Counting the levels of an attractive power law

In the continuum in three dimensions, H = −∇² + V(r) (ħ = 1, mass ½), with V(r) = −1/r^(5/4). For E = −0.00008, −0.0002 and −0.0008, limit the number N(ℓ) of levels below E with angular momentum ℓ, and the total Σ(2ℓ + 1)N(ℓ).

Limits and their constants are rounded outwards to the digits shown (lower ones down, upper ones up), before being turned into whole counts. The tables' limits and the percentages come from the printed numbers.

In t = ln r, N(ℓ) counts the levels of −d²/dt² − q below −λ², where λ = ℓ + ½ and q = r²(E − V). At E = −0.00008, q = r^(3/4) − 0.00008r², which peaks at r ≈ 860 and vanishes at 1890. As q ≤ 99.65 ≤ 10.5², only ℓ ≤ 9 can count (Hardy). Each nodal interval needs its own share of ∫q₊^p dt, where q₊ = max(q, 0) (Bargmann for p = 1, otherwise Glaser–Martin–Grosse–Thirring):
∫q₊ dt ≈ 239.31, times 1/2, gives N ≤ 119.7/λ
∫q₊² dt ≈ 15619, times 3/16, gives N ≤ 2929/λ³
∫q₊⁴ dt ≈ 1.05237×10⁸, times 945/8192, gives N ≤ 12140000/λ⁷
∫√q₊ dt ≈ 38.590, times 2/π, gives N ≤ 24.57, as V is monotonic (Calogero–Cohn)
Solvable wells in t, with y ∝ r^b, give both limits. Morse's c + A(2y − y²) has ⌈(√A − √(λ² − c))/|b| − ½⌉ levels. A negative count means none. Interval arithmetic proves:
(a) Aimed at ℓ = 0, y = r/860 allows q ≥ 99(2y − y²), so N ≥ ⌈9.449 − λ⌉.
(b) Aimed at ℓ = 0, y = (r/860)^(3/4) allows q ≤ 100(2y − y²), so N ≤ ⌈77/6 − 4λ/3⌉.
The table has the three integral limits that depend on λ, which are to be rounded down, and the lettered ones, which are to be rounded up. Then come the range that all the limits prove, Calogero and Cohn's included, and the true N from a validated node count.
ℓ | p=1 | p=2 | p=4 | (a) | (b) | proved | N
0 | 239.4 | 23500 | 1560000000 | 8.94 | 12.17 | 9–13 | 12
1 | 79.8 | 868 | 711000 | 7.94 | 10.84 | 8–11 | 10
2 | 47.9 | 188 | 19900 | 6.94 | 9.50 | 7–10 | 9
3 | 34.2 | 68.4 | 1890 | 5.94 | 8.17 | 6–9 | 8
4 | 26.6 | 32.2 | 325 | 4.94 | 6.84 | 5–7 | 7
5 | 21.8 | 17.7 | 79.8 | 3.94 | 5.50 | 4–6 | 5
6 | 18.5 | 10.7 | 24.8 | 2.94 | 4.17 | 3–5 | 4
7 | 15.96 | 6.95 | 9.10 | 1.94 | 2.84 | 2–3 | 3
8 | 14.1 | 4.77 | 3.79 | 0.94 | 1.50 | 1–2 | 2
9 | 12.6 | 3.42 | 1.74 | −0.06 | 0.17 | 0–1 | 1
The total, 411, is bracketed by 9 + 24 + 35 + 42 + 45 + 44 + 39 + 30 + 17 = 285 and 13 + 33 + 50 + 63 + 63 + 66 + 65 + 45 + 34 + 19 = 451. For ℓ ≤ 9, Bargmann alone allows 2339, and all the integrals 1077. Numerically, as λ rises from ½, N drops at λ ≈ 0.59, 1.35, 2.13, 2.91, 3.71, 4.52, 5.33, 6.16, 7.00, 7.84, 8.69 and 9.55. These have Σλ ≈ 59.78 and Σλ³ ≈ 2918, which are 50% and 99.6% of their Lieb–Thirring limits, 119.7 and 2929.

At E = −0.0002, q = r^(3/4) − 0.0002r², which peaks at r ≈ 420 and vanishes at 910. As q ≤ 57.51 ≤ 8.5², only ℓ ≤ 7 can count. The integrals are about 138.102, 5201.5, 1.1671×10⁷ and 29.315, so N ≤ 69.06/λ, 975.3/λ³, 1347000/λ⁷ and 18.67.
(a) Aimed at ℓ = 0, y = r/420 allows q ≥ 57(2y − y²), so N ≥ ⌈7.049 − λ⌉.
(b) Aimed at ℓ = 0, y = (r/420)^(3/4) allows q ≤ 59(2y − y²), so N ≤ ⌈9.742 − 4λ/3⌉.
ℓ | p=1 | p=2 | p=4 | (a) | (b) | proved | N
0 | 138.2 | 7810 | 173000000 | 6.54 | 9.08 | 7–10 | 9
1 | 46.1 | 289 | 78900 | 5.54 | 7.75 | 6–8 | 7
2 | 27.7 | 62.5 | 2210 | 4.54 | 6.41 | 5–7 | 6
3 | 19.8 | 22.8 | 210 | 3.54 | 5.08 | 4–6 | 5
4 | 15.4 | 10.8 | 36.1 | 2.54 | 3.75 | 3–4 | 4
5 | 12.6 | 5.87 | 8.85 | 1.54 | 2.41 | 2–3 | 2
6 | 10.7 | 3.56 | 2.75 | 0.54 | 1.08 | 1–2 | 1
7 | 9.21 | 2.32 | 1.01 | −0.46 | −0.25 | 0 | 0
The total, 166, is bracketed by 7 + 18 + 25 + 28 + 27 + 22 + 13 = 140 and 10 + 24 + 35 + 42 + 36 + 33 + 26 = 206.

At E = −0.0008, q = r^(3/4) − 0.0008r², which peaks at r ≈ 140 and vanishes at 300. As q ≤ 25.03 ≤ 5.5², only ℓ ≤ 4 can count. The integrals are about 60.112, 985.50, 418960 and 19.341, so N ≤ 30.06/λ, 184.8/λ³, 48330/λ⁷ and 12.32.
(a) Aimed at ℓ = 0, y = r/140 allows q ≥ −0.02 + 25(2y − y²), so N ≥ ⌈4.500 − √(λ² + 0.02)⌉.
(b) Aimed at ℓ = 0, y = (r/140)^(3/4) allows q ≤ 0.06 + 25(2y − y²), so N ≤ ⌈37/6 − 4√(λ² − 0.06)/3⌉.
ℓ | p=1 | p=2 | p=4 | (a) | (b) | proved | N
0 | 60.2 | 1480 | 6190000 | 3.98 | 5.59 | 4–6 | 5
1 | 20.1 | 54.8 | 2830 | 2.99 | 4.20 | 3–5 | 4
2 | 12.1 | 11.9 | 79.2 | 1.99 | 2.85 | 2–3 | 3
3 | 8.59 | 4.32 | 7.52 | 0.99 | 1.52 | 1–2 | 2
4 | 6.68 | 2.03 | 1.30 | −0.01 | 0.18 | 0–1 | 1
The total, 55, is bracketed by 4 + 9 + 10 + 7 = 30 and 6 + 15 + 15 + 14 + 9 = 59.